Random isotopes in a harmonic triangular lattice: the zero-point energy

Atoms of mass 1 on an infinite triangular lattice move in two dimensions. A spring along the unit vector d costs ½K(d·(x_i − x_j))², with K = 4 to first neighbours (3 springs per atom) and K = 1 to second neighbours (3 springs per atom). Independently, with probability 1/2, each atom has its mass multiplied by 1/9.
Bound the quantum ground-state energy per atom, e, with ħ = 1.

Bounds and ranges, including those in percent, are rounded outwards (lower ends down, upper ends up). Gaps and other percentages come from the printed bounds.

Let ξ = 1 or 9 be the factor on an atom's inverse mass, so that ξ_k = ⟨ξᵏ⟩ = 5, 41, 365, 3281. With D the force-constant matrix in mass-weighted coordinates, e = ½ tr √D per atom. This is 3.7250 to 3.7253 if every ξ = 1, and 11.1750 to 11.1759 if every ξ = 9. It is jointly concave in the ξ's and, as a trace norm, jointly convex in their square roots. By Jensen's inequality, the uniform crystal with ξ = 5 gives e ≤ 8.330, and that with ξ = 4 = ⟨√ξ⟩² gives e ≥ 7.450. The latter is also the energy of two pure domains, up to rounding.

At most μ₀ = 2 modes per atom can have ω > 0. The moments μ_k = tr Dᵏ per atom are sums over closed walks on the atoms. Staying has the matrix weight Σ K ddᵀ/m, and stepping along a spring −K ddᵀ/m. Using one atom j times brings a factor ξ_j:
μ₁ = 30ξ₁ = 150
μ₂ = 450ξ₂ + 102ξ₁² = 21000
μ₃ = 6750ξ₃ + 4590ξ₁ξ₂ − (237/2)ξ₁³ = 6779775/2
μ₄ = 101250ξ₄ + 91800ξ₁ξ₃ + 47442ξ₂² + 210ξ₁²ξ₂ + (2499/2)ξ₁⁴ = 1160964879/2

Now 2e sums ω over the modes, and μ_k sums ω²ᵏ. By Hölder's inequality, e ≤ ½√(μ₀μ₁) ≤ 8.661 and e ≥ ½√(μ₁³/μ₂) ≥ 6.338. Polynomials that are nonnegative for ω ≥ 0 and have no odd power beyond ω, summed over the modes, do better:
(ω − 5)²(ω − 13)²(ω² + 36ω + 389) = ω⁶ − 453ω⁴ + 96591ω² − 758160ω + 1643525 ≥ 0, so 1516320e ≤ 1643525μ₀ + 96591μ₁ − 453μ₂ + μ₃, or e ≤ 7.685.
ω(ω − 8)²(ω − 13)²(545ω³ + 22890ω² + 342889ω + 1926288) = 545ω⁸ − 264786ω⁶ + 47542065ω⁴ − 4705338560ω² + 20834731008ω ≥ 0, so 41669462016e ≥ 4705338560μ₁ − 47542065μ₂ + 264786μ₃ − 545μ₄, or e ≥ 6.927.

Such polynomials with n double roots need the moments up to μ_2n, and the best roots are Gauss nodes. The moments are exact, from an expansion in the fluctuations of ξ with the listed number of terms.
n | μ_2n/μ_(2n−1) | terms | e ≥ | e ≤ | gap/upper bound | seconds from n − 1 to n
2 | 171 | 3618 | 6.935 | 7.679 | 9.7% | 0.01
3 | 183 | 44358 | 7.278 | 7.548 | 3.6% | 0.1
4 | 191 | 493278 | 7.406 | 7.525 | 1.6% | 1
The moments haven't caught up with the lower bound from uniform crystals, and 7.450 ≤ e ≤ 7.525.

The random mixture lies at most 1.1% above two pure domains. At other probabilities, with n = 3 or the domains for the lower bound:
probability | μ₁ | μ₂ | e ≥ | e ≤ | excess over domains
0.1 | 54 | 4380.48 | 4.470 (domains) | 4.547 | at most 1.8%
0.25 | 90 | 10368 | 5.587 (domains) | 5.679 | at most 1.7%
0.75 | 210 | 32448 | 9.312 (domains) | 9.398 | at most 0.92%
0.9 | 246 | 39708.48 | 10.430 (domains) | 10.488 | at most 0.56%